Freezing one spin at a time: a lower bound for the dication of 1-vinylnaphthalene in the Hubbard model

The neutral parent is C₁₂H₁₀, with the SMILES C=Cc1cccc2ccccc12. Its 12 carbons, numbered in that order, have one π orbital each, and the 13 bonds are 1–2–…–12, 3–12 and 7–12. The Hamiltonian is H = −t Σ hᵢⱼ + U Σ nᵢ↑nᵢ↓, where hᵢⱼ = Σσ (c†ᵢσ cⱼσ + h.c.) hops along a bond. Here t = 1 and U = 6, so energies are in units of t.

We bound E₀, the lowest energy of this finite lattice model with 10 π electrons, from below using only 12×12 matrices.

Bounds are rounded outwards (lower ones down, upper ones up), unless marked “about”. Gaps and percentages come from the printed numbers.

The Hückel levels are ±2.365, ±1.732, ±1.469, ±1 (twice) and ±0.498, so 10 free electrons close a shell below a gap of 0.502. Minimizing the one-body part and the interaction separately gives about −15.13. From above, the best determinant found, which breaks spin symmetry with |n↑ − n↓| up to 0.92, gives −6.021 and a Lanczos vector of spin 0 over 627,264 determinants gives E₀ ≤ −8.075, a correlation energy of 2.054.

Every multiplet has a state with five electrons of each spin. Write H = H↑ + H↓, where H↑ has the up spins' one-body terms and half of the interaction. The down electrons don't move in H↑ (a Falicov–Kimball model), so its minimum is found by freezing them on five atoms, raising those by 3, and filling the lowest five levels. H↓ has the same minimum. There are 792 patterns, and all were bounded in interval arithmetic in 0.06 s. These are the lowest eight and the highest two. A bond is cut if just one of its ends holds a frozen electron.

frozen on | equivalent patterns | bonds cut | moving electrons there | energy ≥
{1, 2, 4, 6, 8} | 1 | 7 | 0.40 | −4.7594
{1, 2, 4, 6, 10} | 1 | 7 | 0.40 | −4.7335
{1, 2, 6, 8, 10} | 1 | 7 | 0.39 | −4.7173
{1, 2, 4, 8, 10} | 1 | 7 | 0.40 | −4.7165
{1, 2, 4, 6, 11} | 1 | 7 | 0.41 | −4.6824
{1, 2, 4, 6, 12} | 1 | 8 | 0.44 | −4.6744
{1, 2, 6, 8, 12} | 1 | 8 | 0.42 | −4.6568
{1, 2, 4, 8, 12} | 1 | 8 | 0.42 | −4.6558
{3, 4, 7, 11, 12} | 1 | 5 | 0.42 | −3.7180
{3, 7, 8, 11, 12} | 1 | 5 | 0.42 | −3.7180

With {1, 2, 4, 6, 8} frozen, the filled levels are −2.049, −1.292, −0.651, −0.536 and −0.231, and the next is 1.061. Before rounding, the filled levels add up to the table's first energy, so E₀ ≥ 2×(−4.7594) = −9.5188. That closes 80% of the distance from −15.13 to the upper bound and leaves 70% of the correlation energy.

Nothing yet makes the frozen and the moving electrons share one density, as the two spins do at Sᶻ = 0 in any multiplet. Adding Σ wᵢ(nᵢ↑ − nᵢ↓) to H↑ and subtracting it from H↓ leaves H unchanged, and keeps the halves mirror images. A moving electron now pays wᵢ and a frozen one −wᵢ. The table gives densities per spin and atom for the pattern above, each rounded on its own, and tuned values of w, with w₁ = 0.

atom | frozen | moving | trial state | w
1 | 1 | 0.005 | 0.45 | 0
2 | 1 | 0.06 | 0.43 | 0.11
3 | 0 | 0.75 | 0.37 | 0.16
4 | 1 | 0.11 | 0.43 | 0.1
5 | 0 | 0.85 | 0.43 | 0.13
6 | 1 | 0.11 | 0.40 | 0.08
7 | 0 | 0.71 | 0.41 | 0.17
8 | 1 | 0.11 | 0.39 | 0.08
9 | 0 | 0.67 | 0.43 | 0.12
10 | 0 | 0.49 | 0.43 | 0.12
11 | 0 | 0.64 | 0.41 | 0.1
12 | 0 | 0.48 | 0.42 | 0.16

lowest patterns now | bonds cut | filled levels' sum ≥ | Σw over the pattern | energy ≥
{2, 3, 5, 6, 10} | 7 | −3.9004 | 0.6 | −4.5004
{4, 5, 9, 10, 12} | 7 | −3.8693 | 0.63 | −4.4993
{2, 3, 5, 6, 12} | 6 | −3.8571 | 0.64 | −4.4971
{4, 5, 7, 9, 10} | 7 | −3.8571 | 0.64 | −4.4971
{2, 5, 9, 10, 11} | 6 | −3.9171 | 0.58 | −4.4971
{2, 8, 9, 11, 12} | 7 | −3.9266 | 0.57 | −4.4966

So E₀ ≥ 2×(−4.5004) = −9.0008, and the gap shrinks by 36%, to 45% of the correlation energy. For other U and electron numbers N the same steps give:

U | N | a lowest pattern at w = 0 | bonds cut | E₀ ≥ | with tuned w | E₀ ≤ (determinant)
−4 | 10 | {3, 5, 7, 9, 11} | 12 | −27.958 | −27.703 | −25.590
0.5 | 10 | {1, 3, 4, 6, 8} | 8 | −14.292 | −14.150 | −14.069
2 | 10 | {1, 3, 4, 6, 8} | 8 | −12.253 | −11.935 | −10.906
4 | 10 | {1, 2, 4, 6, 8} | 7 | −10.539 | −10.117 | −7.593
8 | 10 | {1, 2, 4, 6, 8} | 7 | −8.856 | −8.335 | −5.227
16 | 10 | {1, 5, 9, 10, 11} | 5 | −7.811 | −7.285 | −4.312
6 | 8 | {1, 2, 8, 9} | 3 | −11.167 | −10.636 | −7.430
6 | 12 | {1, 3, 5, 7, 9, 11} | 13 | −6.756 | −6.756 | −4.184